A few dressed operators in place of all of T1 and T2: two C–C π bonds and one lone pair of the molecule N=C=C=C1CN1

The molecule C₄H₄N₂ (SMILES N=C=C=C1CN1, with its heavy atoms numbered from the left). Bond lengths in Å: C2–C3 1.26; C3–C4 1.30. We keep 6 electrons in 5 localized RHF/6-31G orbitals, and freeze the other 36. Filled in the mean field: 1 = sp(N1), 2 = π(C3–C4), 3 = π(C2–C3). Empty: 4 = π*(C3–C4), 5 = π*(C2–C3).

H = Σ h_pq E_pq + ½ Σ (pq|rs)(E_pq E_rs − δ_qr E_ps), where E_pq = a_p†a_q + b_p†b_q, and a and b annihilate up and down electrons. Our bounds are for this finite model, defined by these rounded integrals, with h_pq = h_qp, (pq|rs) = (qp|rs) = (rs|pq) and all others zero. All energies are in millihartree.
h11 = −2114, h22 = −2000, h33 = −2135, h44 = −1518, h55 = −1779, h13 = 70, h15 = 19, h23 = −1, h24 = −241, h35 = 33, h45 = 2
(11|11) = 713, (11|22) = 186, (11|33) = 253, (11|44) = 174, (11|55) = 333, (22|22) = 449, (22|33) = 377, (22|44) = 449, (22|55) = 358, (33|33) = 470, (33|44) = 346, (33|55) = 464, (44|44) = 498, (44|55) = 329, (55|55) = 499
(12|12) = 1, (13|13) = 9, (14|14) = 2, (15|15) = 50, (23|23) = 13, (24|24) = 124, (25|25) = 8, (34|34) = 8, (35|35) = 128, (45|45) = 6
(11|13) = −17, (11|15) = 124, (11|24) = 32, (11|35) = 60, (22|13) = 18, (22|15) = −39, (22|24) = 23, (22|35) = −72, (22|45) = −1, (33|13) = 3, (33|15) = −49, (33|24) = 82, (33|35) = −17, (33|45) = −1, (44|13) = 20, (44|15) = −35, (44|24) = −30, (44|34) = 1, (44|35) = −77, (55|13) = −9, (55|15) = −33, (55|24) = 78, (55|35) = 23, (55|45) = −1
(12|14) = 1, (12|23) = 2, (12|25) = −2, (12|34) = 2, (12|45) = −1, (13|15) = −1, (13|24) = 3, (13|35) = −32, (14|23) = 2, (14|25) = −1, (14|34) = 1, (14|45) = −1, (15|24) = −10, (15|35) = 7, (23|25) = −7, (23|34) = 8, (23|45) = −7, (24|34) = −1, (24|35) = −20, (25|34) = −6, (25|45) = 6, (34|45) = −6

Can we bound the energy E of the lowest singlet to within 0.07 with a few well-chosen sums of cubic operators? The variational 2-RDM (two-electron reduced density matrix) lower bound, or bootstrap, is a semidefinite program. Its unknowns are the one- and two-body moments (expectation values), and it minimizes ⟨H⟩ under conditions that the true state meets. The moments that it finds, the minimizer, need not be those of any state. They can be taken real, and averaged over spin rotations. We start with the sum rules ⟨N⟩ = 6, ⟨E_pq N⟩ = 6⟨E_pq⟩ and ⟨S²⟩ = 0, and with ⟨O†O⟩ ≥ 0 for every O that removes two electrons (the P condition), adds two (Q) or moves one (G). The three-index conditions T1 and T2 are large, so we impose them only on a few chosen operators, such as eigenvectors of their matrices at the current minimizer. Each can give a separate inequality, or a row of a small matrix, which covers their combinations too. At each step we try further conditions, shortlist them by their results, and from that list keep the cheapest that meets the target, or else the cheapest that gains at least half as much as the best.

For orbital 1, say, α1 = a1†a1, β1 = b1†b1, α1′ = 1 − α1, n1 = E11, m1 = 2 − n1, S1 is its spin, and z1 and d1 project on zero and double occupation. A configuration lists the number of electrons in each orbital. The upper bound comes from a trial state, here the lowest singlet eigenvector, at −7686.846. Its main configurations, with their weights rounded down, are 22200 95.7%, 20220 1.9%, 22002 1.8%, 21111 0.09%, 02202 0.08%, 12102 0.06%. Numbers are computed in floating point unless they are called proved. Proved bounds are rounded outwards. Unproved energies and gains can be off by 1 in their last digit, as we round them so that they add up. Working uses the printed numbers, an expectation value given without working uses the unrounded moments, and a 0 may be a small number rounded.

Step 1. P, Q and G give −7687.790, which leaves a gap of 0.944. We show a few of the moments, rounded, in units of 10⁻⁵. We mostly pick ones that differ a lot from the trial state's, or that a test below depends on.
moment | meaning | trial state | minimizer
m2m3 | holes in π(C3–C4) times holes in π(C2–C3) | 266 | 835
m2n5 | holes in π(C3–C4) times electrons in π*(C2–C3) | 314 | 1135
m3n4 | holes in π(C2–C3) times electrons in π*(C3–C4) | 280 | 861
n4n5 | electrons in π*(C3–C4) times electrons in π*(C2–C3) | 305 | 1171
E42² | a pair from π(C3–C4) to π*(C3–C4) | −28152 | −28533
E54² | a pair from π*(C3–C4) to π*(C2–C3) | 310 | 1182
E52E43 | electrons from π(C3–C4) to π*(C2–C3) and from π(C2–C3) to π*(C3–C4) | 1479 | 3877
Against the trial state, the minimizer changes the terms of H that move no electrons by +1.10. Among the others, it saves most on moving two electrons from π(C3–C4) and π(C2–C3) to π*(C3–C4) and π*(C2–C3) (−0.59), then a pair from π(C3–C4) to π*(C3–C4) (−0.47), then a pair from π(C2–C3) to π*(C2–C3) (−0.36).
With K = n4 + n5 electrons excited, ⟨K(K − 1)⟩/⟨K⟩ would be 1 for double excitations alone. It is 1.04 in the trial state and 1.25 in the minimizer, whose excitations come in larger bunches.

Erdahl's T1 condition is ⟨O†O + OO†⟩ ≥ 0 for any sum O of products of three annihilators. The three-body terms cancel. T2 is like T1, but for products of a creator followed by two annihilators.
We count one eigenvector for each spin multiplet, and mark the quartets with a star. T1's lowest eigenvalues are −272, −267, −260, −238, −64, −21, −9.3, −8.4, −1.9, −0.4. T2's lowest eigenvalues are −469, −466, −465, −446, −288, −281, −276, −276, −272*, −269*, −266.

To find the numbered tests, we scan thousands of simple three-index inequalities at the minimizer, and pick a few that it breaks, favouring short ones with a large estimated gain.

(1) This tests the amplitude for moving two electrons from π(C2–C3) and π*(C3–C4) to π(C3–C4) and π*(C2–C3) with the T2 operators u = a5†a2a4, v = b3†a2b2 and w = b4†a2b5, writing (u,v) for ⟨u†v + vu†⟩.
(u,u) = ⟨α2α4α5′ + α2′α4′α5⟩ = ⟨½ n4 − ¼ m2n4 + ¼ m2n5 − ¼ n4n5 + ⅓ S2·S4 − ⅓ S2·S5 − ⅓ S4·S5⟩ = ½(4350) − ¼(8596) + ¼(1135) − ¼(1171) + ⅓(−63) − ⅓(31) − ⅓(−43) = 0
(v,v) = ⟨α2β2β3′ + α2′β2′β3⟩ = ⟨½ m3 + z2 − ½ m2m3⟩ = ½(4083) + 2132 − ½(835) = 3756
(w,w) = ⟨α2β4′β5 + α2′β4β5′⟩ = ⟨½ n5 + ¼ m2n4 − ¼ m2n5 − ¼ n4n5 + ⅓ S2·S4 − ⅓ S2·S5 − ⅓ S4·S5⟩ = ½(4364) + ¼(8596) − ¼(1135) − ¼(1171) + ⅓(−63) − ⅓(31) − ⅓(−43) = 3737.5
(u,v) = ⟨a5†b2†b3a4⟩ = ⟨⅓ E23E54 + ⅙ E53E24⟩ = ⅓(2627) + ⅙(−1569) ≈ 614
(u,w) = ⟨a5†b5†b4a4⟩ = ⟨½ E54²⟩ = ½(1182) = 591
(v,w) = ⟨b3†b5†b4b2⟩ = ⟨⅙ E32E54 − ⅙ E52E34⟩ = ⅙(30) − ⅙(30) = 0
For O = 9u − v − w, (O,O) = 81(0) + 3756 + 3737.5 − 18(614) − 18(591) + 2(0) = −14196.5, which is impossible. The trial state gives 2006.

T2′ extends T2 by letting each of its two squares add its own single annihilators, on any of the same orbitals, to O. Three sets in braces give the orbitals for each of O's three factors. Eigenvectors halfway to the trial state are taken at the mean of its moments and the minimizer's. Hastings's perturbative operators are [T, a_p] for empty p and [T†, a_p] for filled p, where T = ½ Σ (pi|qj) E_pi E_qj/(ε_i + ε_j − ε_p − ε_q), over filled i, j and empty p, q, has the double excitations of first-order perturbation theory, and ε is the diagonal of the Fock matrix.
A condition's cost is its number of Lagrange multipliers: one for an equation or inequality, and r(r + 1)/2 for each spin block with r rows, which makes 1000 for P, Q and G. Its gain is the rise in the bound when we add it and solve again.
To search for good orbitals for a type of condition, we estimate the gains of many choices, solve with up to three of the most promising, and list the best. Other candidates may just take the orbitals of a numbered test. In all we solve with 14 conditions, and list 12.
condition | cost | gain
lowest T2 eigenvector | 1 | 0.455
(1) with any coefficients | 6 | 0.675
9 lowest T1 eigenvectors as separate inequalities | 9 | 0.487
9 lowest T2 eigenvectors as separate inequalities | 9 | 0.496
6 lowest T1 eigenvectors halfway to the trial state as one matrix | 21 | 0.630
9 lowest T2 eigenvectors halfway to the trial state as one matrix | 31 | 0.649
9 lowest T2 eigenvectors as one matrix | 37 | 0.512
9 lowest T1 eigenvectors as one matrix | 45 | 0.542
10 lowest T1 eigenvectors as one matrix | 55 | 0.547
T2′ on the commutators [H, a_p] | 120 | 0.000
T2′ on the perturbative operators | 120 | 0.142
T2 on {2,3}†{2,3}{4,5} | 172 | 0.609
We keep the lowest T2 eigenvector, and the gap falls to 0.489.

Step 2. The unit is now 10⁻⁴.
moment | meaning | trial state | minimizer
m2n4 | holes in π(C3–C4) times electrons in π*(C3–C4) | 827 | 842
m2n5 | holes in π(C3–C4) times electrons in π*(C2–C3) | 31 | 48
n4n5 | electrons in π*(C3–C4) times electrons in π*(C2–C3) | 30 | 51
E42² | a pair from π(C3–C4) to π*(C3–C4) | −2815 | −2837
E53² | a pair from π(C2–C3) to π*(C2–C3) | −2725 | −2743

T1's lowest eigenvalues are −8.1, −8.0, −7.3, −5.9, −2.8, −2.6, −0.9, −0.6, −0.1. T2's lowest eigenvalues are −15, −14, −14, −13, −11, −10, −9.3*, −8.4, −8.3*, −8.1, −7.8*. The lowest eigenvector of T2 begins 0.36 b2†b5b3 − 0.28 a3†b3a2 + 0.26 a5†b5a2 − 0.25 a3†a4b3 − 0.20 a4†b5a3. These terms carry 38% of its weight, and on their own give ⟨O†O + OO†⟩ = 2, so the small terms are what makes it negative.

(2) This tests the amplitude for moving two electrons from π(C2–C3) and π*(C3–C4) to π(C3–C4) and π*(C2–C3) with the T2 operators u = a5†a2a4, v = b3†a2b2 and w = b4†a2b5.
(u,u) = ⟨α2α4α5′ + α2′α4′α5⟩ = ⟨½ n4 − ¼ m2n4 + ¼ m2n5 − ¼ n4n5 + ⅓ S2·S4 − ⅓ S2·S5 − ⅓ S4·S5⟩ = ½(428) − ¼(842) + ¼(48) − ¼(51) + ⅓(−9) − ⅓(6) − ⅓(−7) ≈ 0.1
(v,v) = ⟨α2β2β3′ + α2′β2′β3⟩ = ⟨½ m3 + z2 − ½ m2m3⟩ = ½(401) + 207 − ½(37) = 389
(w,w) = ⟨α2β4′β5 + α2′β4β5′⟩ = ⟨½ n5 + ¼ m2n4 − ¼ m2n5 − ¼ n4n5 + ⅓ S2·S4 − ⅓ S2·S5 − ⅓ S4·S5⟩ = ½(429) + ¼(842) − ¼(48) − ¼(51) + ⅓(−9) − ⅓(6) − ⅓(−7) ≈ 398
(u,v) = ⟨a5†b2†b3a4⟩ = ⟨⅓ E23E54 + ⅙ E53E24⟩ = ⅓(179) + ⅙(−154) = 34
(u,w) = ⟨a5†b5†b4a4⟩ = ⟨½ E54²⟩ = ½(59) = 29.5
(v,w) = ⟨b3†b5†b4b2⟩ = ⟨⅙ E32E54 − ⅙ E52E34⟩ = ⅙(6) − ⅙(6) = 0
For O = 20u − 2v − w, (O,O) = 400(0.1) + 4(389) + 398 − 80(34) − 40(29.5) + 4(0) = −1906, which is impossible. The trial state gives 100.

We solve with 10 conditions, and list 9.
condition | cost | gain
(2) with any coefficients | 6 | 0.220
9 lowest T1 eigenvectors as separate inequalities | 9 | 0.120
9 lowest T2 eigenvectors as separate inequalities | 9 | 0.117
9 lowest T2 eigenvectors as one matrix | 31 | 0.172
9 lowest T2 eigenvectors halfway to the trial state as one matrix | 31 | 0.190
8 lowest T1 eigenvectors halfway to the trial state as one matrix | 36 | 0.222
9 lowest T2 eigenvectors in one matrix with those kept | 39 | 0.185
9 lowest T1 eigenvectors as one matrix | 45 | 0.223
T1 on {3,5}{2,3,4}{2,3,4} | 130 | 0.150
We keep (2) with any coefficients, and the gap falls to 0.269.

Step 3. The unit is now 10⁻⁵.
moment | meaning | trial state | minimizer
z2 | π(C3–C4) empty | 2028 | 2045
m1m2 | holes in sp(N1) times holes in π(C3–C4) | 39 | 362
m1n4 | holes in sp(N1) times electrons in π*(C3–C4) | 40 | 376
E23E54 | electrons from π(C2–C3) to π(C3–C4) and from π*(C3–C4) to π*(C2–C3) | 1722 | 1991
E42E53 | electrons from π(C3–C4) to π*(C3–C4) and from π(C2–C3) to π*(C2–C3) | 4490 | 5113

T1's lowest eigenvalues are −96, −73, −65, −61, −38, −30, −26, −9.7, −3.0. T2's lowest eigenvalues are −149, −145, −138, −122, −117, −114, −103, −102*, −100*, −87, −83. The lowest eigenvector of T2 begins 0.31 a2†b4a2 − 0.27 a5†b5a2 − 0.27 a4†b4a4 + 0.25 a1†b3a2 + 0.25 b4†b4b2. These terms carry 37% of its weight, and on their own give ⟨O†O + OO†⟩ = 9450.

(3) This tests the amplitude for moving two electrons from π(C2–C3) and π*(C3–C4) to π(C3–C4) and π*(C2–C3) with the T2 operators u = b2†a2a4, v = b1†a1a4 and w = b3†a2a5.
(u,u) = ⟨α2β2′α4 + α2′β2α4′⟩ = ⟨½ m2 − z2 + ⅔ S2·S4⟩ = ½(4236) − 2045 + ⅔(−81) = 19
(v,v) = ⟨α1β1′α4 + α1′β1α4′⟩ = ⟨½ m1 − z1 + ⅔ S1·S4⟩ = ½(304) − 99 + ⅔(15) = 63
(w,w) = ⟨α2β3′α5 + α2′β3α5′⟩ = ⟨½ m2 − ¼ m2m3 − ¼ m2n5 + ¼ m3n5 + ⅓ S2·S3 + ⅓ S2·S5 + ⅓ S3·S5⟩ = ½(4236) − ¼(323) − ¼(647) + ¼(7885) + ⅓(−57) + ⅓(54) + ⅓(−46) ≈ 3830
(u,v) = ⟨−a1†b2†b1a2⟩ = ⟨⅔ S1·S2⟩ = ⅔(−27) = −18
(u,w) = ⟨−a5†b2†b3a4⟩ = ⟨−⅓ E23E54 − ⅙ E53E24⟩ = −⅓(1991) − ⅙(−1524) ≈ −410
(v,w) = 0
For O = 11u + 3v + w, (O,O) = 121(19) + 9(63) + 3830 + 66(−18) + 22(−410) + 6(0) = −3512, which is impossible. The trial state gives 277.

condition | cost | gain
lowest T1 eigenvector | 1 | 0.042
(3) alone | 1 | 0.034
9 lowest T1 eigenvectors as separate inequalities | 9 | 0.065
9 lowest T2 eigenvectors as separate inequalities | 9 | 0.077
7 lowest T1 eigenvectors halfway to the trial state as one matrix | 28 | 0.106
9 lowest T2 eigenvectors as one matrix | 31 | 0.089
9 lowest T2 eigenvectors halfway to the trial state as one matrix | 31 | 0.104
9 lowest T2 eigenvectors in one matrix with those kept | 39 | 0.090
9 lowest T1 eigenvectors as one matrix | 45 | 0.089
T1 on {2,3}{4,5}{2,3,4} | 115 | 0.061
T2′ on the commutators [H, a_p] | 120 | 0.000
T2′ on the perturbative operators | 120 | 0.002
We keep the 9 lowest T2 eigenvectors as separate inequalities, and the gap falls to 0.192.

Step 4.
moment | meaning | trial state | minimizer
m2n4 | holes in π(C3–C4) times electrons in π*(C3–C4) | 8270 | 8342
S2·S5 | spin correlation of π(C3–C4) and π*(C2–C3) | 23 | 53
S4·S5 | spin correlation of π*(C3–C4) and π*(C2–C3) | −72 | −93
E23E43 | electrons from π(C2–C3) to π(C3–C4) and from π(C2–C3) to π*(C3–C4) | −19 | −64
E42E53 | electrons from π(C3–C4) to π*(C3–C4) and from π(C2–C3) to π*(C2–C3) | 4490 | 4952
Against the trial state, the minimizer changes the terms of H that move no electrons by +0.468. Among the others, it saves most on moving two electrons from π(C3–C4) and π(C2–C3) to π*(C3–C4) and π*(C2–C3) (−0.181), then a pair from π(C3–C4) to π*(C3–C4) (−0.096), then a pair from sp(N1) to π*(C2–C3) (−0.084).

T1's lowest eigenvalues are −55, −47, −27, −22, −9.5, −3.0. T2's lowest eigenvalues are −90, −70, −68, −64, −60, −58*, −55, −49*, −47, −42*, −42. The lowest eigenvector of T2 begins 0.45 a3†b4a2 + 0.29 a2†a5b2 + 0.28 b3†b4b2 + 0.27 a5†b4a2 − 0.22 a2†b5a2. These terms carry 49% of its weight, and on their own give ⟨O†O + OO†⟩ = 4779.

(4) This tests the amplitude for moving two electrons from π(C2–C3) to π(C3–C4) and π*(C3–C4) with the T2 operators u = b3†a2a4, v = b2†a2a3 and w = b2†a1a2.
(u,u) = ⟨α2β3′α4 + α2′β3α4′⟩ = ⟨½ m2 − ¼ m2m3 − ¼ m2n4 + ¼ m3n4 + ⅓ S2·S3 + ⅓ S2·S4 + ⅓ S3·S4⟩ = ½(4233) − ¼(208) − ¼(8342) + ¼(287) + ⅓(−58) + ⅓(−86) + ⅓(4) ≈ 4.1
(v,v) = ⟨α2β2′α3 + α2′β2α3′⟩ = ⟨½ m2 − z2 + ⅔ S2·S3⟩ = ½(4233) − 2045 + ⅔(−58) ≈ 33
(w,w) = ⟨α1α2β2′ + α1′α2′β2⟩ = ⟨½ m2 − z2 + ⅔ S1·S2⟩ = ½(4233) − 2045 + ⅔(−18) = 59.5
(u,v) = ⟨−a4†b2†b3a3⟩ = ⟨−½ E23E43⟩ = −½(−64) = 32
(u,w) = ⟨a4†b2†b3a1⟩ = ⟨⅙ E21E43 + ⅓ E41E23⟩ = ⅙(−25) + ⅓(−23) ≈ −11.8
(v,w) = ⟨a3†a1α2′ − a3†a1β2′⟩ = ⟨−⅙ E31m2 + ⅓ E32E21⟩ = −⅙(−39) + ⅓(57) = 25.5
For O = 3u − 2v + w, (O,O) = 9(4.1) + 4(33) + 59.5 − 12(32) + 6(−11.8) − 4(25.5) ≈ −328, which is impossible. The trial state gives 111.

condition | cost | gain
lowest T1 eigenvector | 1 | 0.012
lowest T2 eigenvector | 1 | 0.012
6 lowest T1 eigenvectors as separate inequalities | 6 | 0.019
(4) with any coefficients | 6 | 0.010
9 lowest T2 eigenvectors as separate inequalities | 9 | 0.017
6 lowest T1 eigenvectors as one matrix | 21 | 0.030
9 lowest T2 eigenvectors as one matrix | 31 | 0.021
T2 on {1,2,3}†{2}{4,5} | 99 | 0.022
9 lowest T2 eigenvectors in one matrix with those kept | 130 | 0.036
We keep the 6 lowest T1 eigenvectors as separate inequalities, and the gap falls to 0.173.

Step 5.
moment | meaning | trial state | minimizer
m2m3 | holes in π(C3–C4) times holes in π(C2–C3) | 266 | 181
m2n4 | holes in π(C3–C4) times electrons in π*(C3–C4) | 8270 | 8341
m2n5 | holes in π(C3–C4) times electrons in π*(C2–C3) | 314 | 234
E54² | a pair from π*(C3–C4) to π*(C2–C3) | 310 | 396
E42E53 | electrons from π(C3–C4) to π*(C3–C4) and from π(C2–C3) to π*(C2–C3) | 4490 | 4921

T1's lowest eigenvalues are −31, −29, −22, −16, −14, −6.3. T2's lowest eigenvalues are −60, −53, −47, −40, −34, −34*, −32, −31*, −30, −26, −26*. The lowest eigenvector of T2 begins 0.41 a2†a5b2 + 0.32 a2†a4b2 − 0.27 a2†b2a2 + 0.26 b2†b5b2 − 0.20 a5†a4b2. These terms carry 45% of its weight, and on their own give ⟨O†O + OO†⟩ = 13520.

(5) This tests the amplitude for moving a pair from π*(C3–C4) to π*(C2–C3) with the T1 operators u = a2a4b4 and v = a2a5b5.
(u,u) = ⟨α2α4β4 + α2′α4′β4′⟩ = ⟨½ m2 + d4 − ½ m2n4⟩ = ½(4240) + 2048 − ½(8341) = −2.5, which is already impossible
(v,v) = ⟨α2α5β5 + α2′α5′β5′⟩ = ⟨½ m2 + d5 − ½ m2n5⟩ = ½(4240) + 2058 − ½(234) = 4061
(u,v) = ⟨a5†b5†b4a4⟩ = ⟨½ E54²⟩ = ½(396) = 198
For O = 20u − v, (O,O) = 400(−2.5) + 4061 − 40(198) = −4859, which is impossible. The trial state gives 335.

We solve with 11 conditions, and list 9.
condition | cost | gain
lowest T2 eigenvector | 1 | 0.008
(5) alone | 1 | 0.005
6 lowest T1 eigenvectors as separate inequalities | 6 | 0.008
9 lowest T2 eigenvectors as separate inequalities | 9 | 0.013
6 lowest T1 eigenvectors as one matrix | 21 | 0.016
9 lowest T2 eigenvectors as one matrix | 31 | 0.021
6 lowest T1 eigenvectors in one matrix with those kept | 78 | 0.039
9 lowest T2 eigenvectors in one matrix with those kept | 130 | 0.032
T1 on {2,3,4}{2,3,4}{2,4,5} | 163 | 0.021
We keep the 9 lowest T2 eigenvectors as one matrix, and the gap falls to 0.152.

Step 6.
moment | meaning | trial state | minimizer
m1m2 | holes in sp(N1) times holes in π(C3–C4) | 39 | 105
m1n4 | holes in sp(N1) times electrons in π*(C3–C4) | 40 | 111
m2n4 | holes in π(C3–C4) times electrons in π*(C3–C4) | 8270 | 8330
m2n5 | holes in π(C3–C4) times electrons in π*(C2–C3) | 314 | 288
E42E53 | electrons from π(C3–C4) to π*(C3–C4) and from π(C2–C3) to π*(C2–C3) | 4490 | 4921

T1's lowest eigenvalues are −30, −24, −15, −10, −8.0, −4.8, −1.5. T2's lowest eigenvalues are −46, −42, −39, −35, −31, −31*, −29, −28*, −28, −26, −23. The lowest eigenvector of T2 begins 0.37 a3†a4b3 − 0.26 a4†b4a3 + 0.24 b3†b4b3 + 0.22 a4†b4a4 + 0.21 a3†a4b1. These terms carry 35% of its weight, and on their own give ⟨O†O + OO†⟩ = 5974.

(6) This tests the amplitude for moving two electrons from π(C3–C4) and π*(C3–C4) to π(C2–C3) and π*(C2–C3) with the T2 operators u = b5†a2a4, v = b1†a1a3 and w = b5†a3a5.
(u,u) = ⟨α2α4β5′ + α2′α4′β5⟩ = ⟨½ n4 − ¼ m2n4 + ¼ m2n5 − ¼ n4n5 + ⅓ S2·S4 + ⅓ S2·S5 + ⅓ S4·S5⟩ = ½(4270) − ¼(8330) + ¼(288) − ¼(294) + ⅓(−83) + ⅓(30) + ⅓(−85) = 5
(v,v) = ⟨α1β1′α3 + α1′β1α3′⟩ = ⟨½ m1 − z1 + ⅔ S1·S3⟩ = ½(284) − 94 + ⅔(−52) ≈ 13.3
(w,w) = ⟨α3α5β5′ + α3′α5′β5⟩ = ⟨½ n5 − d5 + ⅔ S3·S5⟩ = ½(4274) − 2057 + ⅔(−46) ≈ 49
(u,v) = 0
(u,w) = ⟨a3†a5†a4a2⟩ = ⟨⅙ E32E54 − ⅙ E52E34⟩ = ⅙(95) − ⅙(−20) ≈ 19.2
(v,w) = ⟨a1†b5†b1a5⟩ = ⟨−⅔ S1·S5⟩ = −⅔(−19) ≈ 12.7
For O = 2u + v − w, (O,O) = 4(5) + 13.3 + 49 + 4(0) − 4(19.2) − 2(12.7) = −19.9, which is impossible. The trial state gives 4.6. Mixing in 19.9/24.5 ≈ 81% of the trial state would repair it, so alone it can close at most that much of the gap.

Braces limit O to some orbitals.
condition | cost | gain
(6) alone | 1 | 0.002
7 lowest T1 eigenvectors as separate inequalities | 7 | 0.008
9 lowest T2 eigenvectors as separate inequalities | 9 | 0.020
6 lowest T1 eigenvectors halfway to the trial state as one matrix | 21 | 0.023
7 lowest T1 eigenvectors as one matrix | 28 | 0.019
9 lowest T2 eigenvectors as one matrix | 31 | 0.027
9 lowest T2 eigenvectors halfway to the trial state as one matrix | 31 | 0.032
7 lowest T1 eigenvectors in one matrix with those kept | 91 | 0.031
T1 on {2,3,4,5} | 220 | 0.012
9 lowest T2 eigenvectors in one matrix with those kept | 274 | 0.055
We keep the 9 lowest T2 eigenvectors halfway to the trial state as one matrix, and the gap falls to 0.120.

We stop here, at our limit of six steps.

These six additions cost 84, and fall short of the target. Leaving out each addition in turn would lose 0.000, 0.016, 0.000, 0.028, 0.051 and 0.032. For comparison, P, Q and G would leave 0.099 with all of T1 at a cost of 875, or 0.004 with all of T2′ at a cost of 10455.

For the conditions that we kept, the Lagrange multipliers write H as a constant plus terms with nonnegative expectation values (a sum-of-squares certificate, too long to print). Rounding them and the trial state, checking in exact arithmetic and rounding the result outwards proves −7686.966 ≤ E ≤ −7686.846.
Evaluating the certificate in the trial state shows where the remaining gap is, rounded so as to add up: 0.006 in P, 0.008 in Q, 0.064 in G, 0.006 in (2) with any coefficients, 0.019 in step 4's addition, 0.011 in step 5's addition and 0.006 in step 6's addition. The other conditions have under 0.001 each.